The best order of 7 unequal inverse-square repellers on a ring

7 classical particles move on a circle of radius 1: 1 of kind A (charge q = 1), 2 of kind B (charge q = 2), 1 of kind C (charge q = 3), 2 of kind D (charge q = 6) and 1 of kind E (charge q = 9). A pair at chord distance r adds qq′/r². Find the order in the ground state, and enclose its energy E₀.

Bounds, including the cost of other orders, are rounded outwards (lower ones down, upper ones up), and the closest rival's energy down and its slack up. Percentages come from the printed bounds.

Clusters first. Each pair is best off diametrically opposite, which gives AB 2 × 0.5, AC 1 × 0.75, AD 2 × 1.5, AE 1 × 2.25, BB 1 × 1, BC 2 × 1.5, BD 4 × 3, BE 2 × 4.5, CD 2 × 4.5, CE 1 × 6.75, DD 1 × 9, DE 2 × 13.5. So E₀ ≥ 83.75. The sum of a triple's three such pair energies has the minimum (certified as below) ABB 2.618 (×1), ABC 3.547 (×2), ABD 6.204 (×4), ABE 8.770 (×2), ACD 8.311 (×2), ACE 11.722 (×1), ADD 14.374 (×1), ADE 20.250 (×2), BBC 5.303 (×1), BBD 9.000 (×2), BBE 12.541 (×1), BCD 11.638 (×4), BCE 16.113 (×2), BDD 19.117 (×2), BDE 26.268 (×4), CDD 23.562 (×1), CDE 31.919 (×2), DDE 47.725 (×1). Each pair lies in 5 triples, and dividing the total by 5 gives E₀ ≥ 105.66. The 35 clusters of 4, divided by 10, give 126.92. The 21 clusters of 5, divided by 10, give 148.47.

In a fixed cyclic order a pair's angle θ stays between 0 and 2π, and with r = 2 sin(θ/2) its energy has a second derivative of at least (1/8)qq′. Under shifts δ with Σqδ = 0, the pairs' Taylor terms ½ × (1/8)qq′(δ − δ′)² add up to (29/16)Σqδ², as Σq = 29. So trial angles with net torques G (per radian) bound their whole order by E ≥ E_trial − Σ (4/29)G²/q. Take ADBDCBE at 0, 46, 98, 149.9, 206.7, 249, 307.7 degrees. For each later particle, a row gives the distance, the pair energy and the torque on that particle, each calculated from the angles.
A₁ | 0.781, 9.8251, 23.146 | 1.509, 0.8778, 0.763 | 1.931, 1.6084, 0.432 | 1.946, 0.7922, −0.188 | 1.648, 0.7362, −0.506 | 0.881, 11.5838, −23.593
D₂ | 0.877, 15.6112, 32.008 | 1.575, 14.5135, 11.36 | 1.972, 4.6301, 0.787 | 1.96, 3.1242, −0.636 | 1.513, 23.5941, −20.402
B₃ | 0.875, 15.6673, 32.194 | 1.625, 2.2717, 1.629 | 1.936, 1.0669, 0.276 | 1.933, 4.8164, −1.277
D₄ | 0.951, 19.8923, 36.79 | 1.522, 5.1806, 4.417 | 1.963, 14.0196, 2.751
C₅ | 0.722, 11.5221, 29.783 | 1.543, 11.3368, 9.345
B₆ | 0.98, 18.7312, 33.311
particle | G | slack
A₁ | −0.054 | 0.00040
D₂ | 0.029 | 1.9×10⁻⁵
B₃ | −0.051 | 0.00018
D₄ | 0.028 | 1.8×10⁻⁵
C₅ | −0.11 | 0.00056
B₆ | 0.023 | 3.6×10⁻⁵
E₇ | 0.135 | 0.00028
The rows' pair energies sum to 25.4235 + 61.4731 + 23.8223 + 39.0925 + 22.8589 + 18.7312. The minimum for ADBDCBE is therefore in [191.4000, 191.4016].

trial for ADBDCBE | lower | upper | gap/E₀
equal spacing | 77 | 195 | 62%
equilibrium rounded to 5° | 177 | 193 | 8.4%
equilibrium rounded to 1° | 191.20 | 191.41 | 0.11%
equilibrium rounded to 0.1° | 191.4000 | 191.4016 | 0.00084%
Measured from the final upper bound, the cluster bounds leave 56%, 45%, 34% and 22%.

The closest rival, ACDBDBE, taken at 0, 36.27, 93.13, 145.03, 196.97, 249.58, 309.2, has the torques −0.004, 0.013, 0.0002, −0.0001, 0.001, 0.006, −0.015, so it can't go below its energy less its slack, 191.4136 − 0.0001 = 191.4135. Certifying all 90 orders (up to rotation and reflection) at their equilibria, in interval arithmetic, took 0.2 s. The table has the lowest 14 and the highest two.
rank | order | spacings, each to the nearest degree | E, at least
1 | ADBDCBE | 46, 52, 52, 57, 42, 59, 52 | 191.40144
2 | ACDBDBE | 36, 57, 52, 52, 53, 60, 51 | 191.4136
3 | ADBEBCD | 45, 53, 60, 59, 42, 57, 45 | 191.4510
4 | ADBCDBE | 46, 51, 42, 57, 53, 60, 52 | 191.598
5 | ADCBDBE | 46, 57, 42, 51, 53, 60, 52 | 191.603
6 | ADBDBCE | 46, 52, 52, 51, 42, 65, 52 | 191.605
7 | ADBCEBD | 45, 51, 42, 65, 60, 53, 45 | 191.655
8 | ADCDBBE | 46, 57, 57, 51, 38, 58, 52 | 191.693
9 | ABDCDBE | 32, 51, 57, 57, 53, 60, 50 | 191.750
10 | ACDBEBD | 35, 57, 53, 60, 60, 52, 44 | 191.782
11 | ACEBDBD | 36, 65, 60, 53, 52, 52, 44 | 191.790
12 | ADBBECD | 45, 51, 38, 58, 65, 58, 45 | 191.913
13 | ABDBDCE | 32, 51, 52, 52, 58, 65, 50 | 191.920
14 | ABEBDCD | 32, 58, 60, 53, 57, 57, 44 | 191.957
89 | ABBDEDC | 30, 36, 50, 77, 78, 56, 34 | 196.65
90 | ABCDEDB | 29, 40, 56, 78, 77, 50, 30 | 196.81
The first equilibrium's energy is at most 191.40145. So 191.40144 ≤ E₀ ≤ 191.40145, and the ground state is ADBDCBE. Any inequivalent order costs at least 0.012 more, about 0.0063% of E₀.